The Neumann gap of a hexomino

· A B C D
E F · · ·

With ∂ψ/∂n = 0 on the boundary of these 6 unit squares, the continuum −∇² has λ₁ = 0. Bound λ₂. Refine the bounds with high-order elements.

Bounds are rounded outwards (lower ones down, upper ones up). Widths come from the printed bounds.

Let m be the mean of ψ on a square. Over adjacent pairs, Σ(m − m′)² ≤ ∫|∇ψ|², and the variance within the squares is at most ∫|∇ψ|²/π². Adding the variances between and within them gives 1/λ₂ ≤ 1/a + 1/π², where a is the gap of the squares' graph Laplacian.

The graph is a tree. Join every pair of squares by its path. By Cauchy–Schwarz, 6/a is at most the largest total length of the paths through one link.

link | smaller side | sizes | each side's summed distances to it | total length
AB | AEF | 3, 3 | 3, 3 | 3×3 + 3×3 + 3×3 = 27
AF | EF | 2, 4 | 1, 6 | 2×4 + 4×1 + 2×6 = 24
BC | CD | 2, 4 | 1, 6 | 2×4 + 4×1 + 2×6 = 24
CD | D | 1, 5 | 0, 10 | 5 + 10 = 15
EF | E | 1, 5 | 0, 10 | 5 + 10 = 15

So a ≥ 2/9 and λ₂ ≥ 0.217. The Laplacian has the diagonal (2, 2, 2, 1, 1, 2). With 0.267 taken off it, the pivots are 1.73, 1.16, 0.868, −0.419, 0.733, 0.0057. Only D's is negative, so a > 0.267 and λ₂ ≥ 0.259. From above, try a bilinear ψ with these corner values:

  ·  −9  −4   9  20  24
−18 −14  −7   9  20  24
−18 −16 −15   ·   ·   ·

Summed from A to F, ∫|∇ψ|² = (316 + 1284 + 726 + 96 + 64 + 282)/6 = 1384/3, ∫ψ² = (2758 + 750 + 7932 + 17472 + 9832 + 6216)/36 = 11240/9 and ∫ψ = 1/4. Without its mean, ψ gives λ₂ ≤ 0.370. On triangles of diameter h, Crouzeix–Raviart elements with Liu's correction, and conforming linear ones, give these lower and upper bounds:

h | edges | lower | upper | width/upper | time
1 | 43 | 0.303 | 0.369 | 18% | 8 ms
1/2 | 158 | 0.320 | 0.346 | 7.5% | 20 ms
1/4 | 604 | 0.3273 | 0.3368 | 2.8% | 30 ms
1/8 | 2360 | 0.3300 | 0.3337 | 1.1% | 0.1 s (also bounding λ₃ to λ₆)

The finest mesh also proves λ₃ ≥ ρ = 1.31. For a normalized trial state u of energy Λ < ρ and a field σ with div σ = −Λu and σ·n = 0 on the walls, let η² = ∫|σ − ∇u|². Lehmann–Goerisch gives 1/λ₂ ≤ 1/Λ + ρη²/(Λ²(ρ − Λ)).

degree | triangles | η² | lower | upper Λ | width/upper | time
2 | 24 | 0.00654 | 0.3277 | 0.33636 | 2.6% | 10 ms
3 | 72, graded | 8.8×10⁻⁵ | 0.33170 | 0.331822 | 0.037% | 20 ms
4 | 120, graded | 2.5×10⁻⁶ | 0.3317554 | 0.33175883 | 0.0010% | 40 ms